A ground-state bootstrap for a spin-½ chain with XXX, XZ and YY terms

Each site n ∈ ℤ has a spin ½, with Pauli matrices Xₙ, Yₙ, Zₙ, and

H = Σₙ [XₙXₙ₊₁Xₙ₊₂ + XₙZₙ₊₁ − 0.5 YₙYₙ₊₁].

Without a trial state, bound ⟨XₙXₙ₊₂⟩ and the energy per site, e, in every translation-invariant ground state.

Bounds are rounded outwards (lower ones down, upper ones up). Widths and percentages come from the printed bounds.

A ground state is stationary and no local operator A can lower its energy, so ⟨[H, A]⟩ = 0 and ⟨A†[H, A]⟩ ≥ 0. Here

[H, Xₙ] = 2i(Xₙ₋₁Yₙ + 0.5Yₙ₋₁Zₙ + 0.5ZₙYₙ₊₁),
[H, Yₙ] = 2i(−Xₙ₋₁Xₙ + ZₙZₙ₊₁ + Xₙ₋₂Xₙ₋₁Zₙ + Xₙ₋₁ZₙXₙ₊₁ + ZₙXₙ₊₁Xₙ₊₂),
[H, Zₙ] = 2i(−0.5Yₙ₋₁Xₙ − 0.5XₙYₙ₊₁ − YₙZₙ₊₁ − Xₙ₋₂Xₙ₋₁Yₙ − Xₙ₋₁YₙXₙ₊₁ − YₙXₙ₊₁Xₙ₊₂).

A semidefinite program over locally translation-invariant density matrices on four spins gives only ⟨XₙXₙ₊₂⟩ ≥ −1. Each line adds one equation, or the real part of one inequality, rescaled and with its strings translated to the origin. It was picked for its gain and brevity, from up to 12 violated ones tried at that step. Its value at the previous optimum and the program's new bound follow.
- A = 2X₂ − 2iX₁Y₂ − iY₁Z₂: ⟨21X₁Z₂ − 13Y₁Y₂ − 8Z₁X₂ − 4X₁X₃ + 2Y₁Y₃ − 4Z₁Z₃ + 14X₁X₂X₃ − 4Z₁X₃X₄⟩ ≤ −10 (was 4.00), and now ⟨XₙXₙ₊₂⟩ ≥ −0.742.
- A = X₁Y₂: ⟨2X₁ − Z₁ − 2Z₁X₂ − 2X₁Z₃ − 2X₁Y₂Y₃ − 2X₁Z₂Z₃ − Y₁Z₂Y₃ − 2X₁Z₂X₃X₄⟩ = 0 (was −1.35), and now ⟨XₙXₙ₊₂⟩ ≥ −0.717.
- A = X₁ + 2iY₁X₂ − 2Z₁X₂: ⟨Z₁ + 16X₁X₂ − 9X₁Z₂ + 9Y₁Y₂ + 12X₁X₃ − 2Z₁X₃ − 26X₁X₂X₃ − 4X₁Y₂Y₃ − Y₁Z₂Y₃ − 2X₁X₂Z₃X₄⟩ ≥ 0 (was −2.18), and now ⟨XₙXₙ₊₂⟩ ≥ −0.709.
- A = Y₁ − Y₂ − 2iX₁X₂: ⟨6X₁Z₂ − 4Y₁Y₂ − Z₁X₂ − 2X₁X₃ + 3X₁X₂X₃ + X₁Z₂Z₃ + Z₁Z₂X₃⟩ ≤ −2 (was −1.73), and now ⟨XₙXₙ₊₂⟩ ≥ −0.702.

Starting afresh from ⟨XₙXₙ₊₂⟩ ≤ 1:
- A = 2X₂ − iY₂ − 2iX₁Y₂: ⟨4X₁ + 4Z₁ + 4X₁X₂ + 18X₁Z₂ − 8Y₁Y₂ − 4Z₁X₂ + 4X₁X₃ + 15X₁X₂X₃ + 4X₁X₂Z₃ + 4X₁X₂X₃X₄⟩ ≤ −8 (was 8.00), and now ⟨XₙXₙ₊₂⟩ ≤ 0.985.
- A = Y₁X₂: ⟨Z₁ + 2X₁Z₂ + 2Z₁X₃ − 2X₁X₂X₃ + Y₁Z₂Y₃ + 2X₁X₂Z₃X₄⟩ = 0 (was 1.54), and now ⟨XₙXₙ₊₂⟩ ≤ 0.896.
- A = Z₁Y₂: ⟨X₁ + Y₁X₂Y₃ − 2Z₁Z₂Z₃ + 2X₁X₂Y₃Y₄ − 2Z₁Z₂X₃X₄⟩ = 0 (was −0.78), and now ⟨XₙXₙ₊₂⟩ ≤ 0.867.
- A = 2X₁ − iY₁ − 2iY₁X₂: ⟨4X₁ + 4X₁X₂ + 6X₁Z₂ − 8Y₁Y₂ + 12X₁X₃ + 15X₁X₂X₃ + 4X₁Z₂X₃ + 4X₁X₂X₃X₄⟩ ≤ 0 (was 1.10), and now ⟨XₙXₙ₊₂⟩ ≤ 0.855.

Starting afresh from e ≤ 1.299:
- A = Z₁ + iY₁Z₂: ⟨4X₁Z₂ − 2Y₁Y₂ − Z₁X₂ + 5X₁X₂X₃ + 2X₁X₂Z₄⟩ ≤ −2 (was 6.74), and now e ≤ 0.056.
- A = 2X₂ − iX₁Y₂: ⟨7X₁Z₂ − 5Y₁Y₂ − 2Z₁X₂ + 3X₁X₂X₃⟩ ≤ −4 (was 1.05), and now e ≤ −0.269.
- A = Y₁ + 2Y₂ + iX₁X₂: ⟨12X₁Z₂ + Y₁Y₂ + 4Z₁X₂ + 2X₁X₃ + 15X₁X₂X₃ − 4X₁Z₂Z₃ − 4Z₁Z₂X₃⟩ ≤ −4 (was 3.55), and now e ≤ −0.358.

The state may be averaged over complex conjugation and over the Pauli strings that commute with H, which settles many equations. With the remaining ones that fit the window (for single strings A within it), and the inequalities of all A on k adjacent spins, the bounds are as follows. Widths are those of e, relative to the estimate |e| ≈ 1.23692 from the trial state below.

spins | k | equations | ⟨XₙXₙ₊₂⟩ | e | width / |e| | time
3 | 1 | 1 | −0.850 to 0.984 | −1.620 to 0.001 | 131% | 0.04 s
4 | 2 | 6 | −0.588 to 0.831 | −1.318 to −0.540 | 63% | 0.1 s
5 | 3 | 28 | −0.300 to 0.798 | −1.284 to −0.804 | 39% | 1 s
6 | 3 | 120 | −0.264 to 0.793 | −1.277 to −0.829 | 36% | 21 s

A matrix-product state of bond dimension 32 has ⟨XₙXₙ₊₂⟩ = 0.7858 and proves e ≤ −1.23692. On five spins:

conditions | ⟨XₙXₙ₊₂⟩
equations only | −0.599 to 0.865
equations, k = 1 | −0.587 to 0.824
equations, k = 2 | −0.456 to 0.813
equations, k = 3 | −0.300 to 0.798
e ≤ −1.23692 only | −0.279 to 0.866
equations, k = 3, e ≤ −1.23692 | −0.249 to 0.792

On five spins positivity alone gives e ≥ −1.284, and commutators add nothing to these digits. Without a trial state, the best bounds are −0.264 ≤ ⟨XₙXₙ₊₂⟩ ≤ 0.793 and −1.277 ≤ e ≤ −0.829. They come from the first table's row for six spins. The programs' certificates are not printed.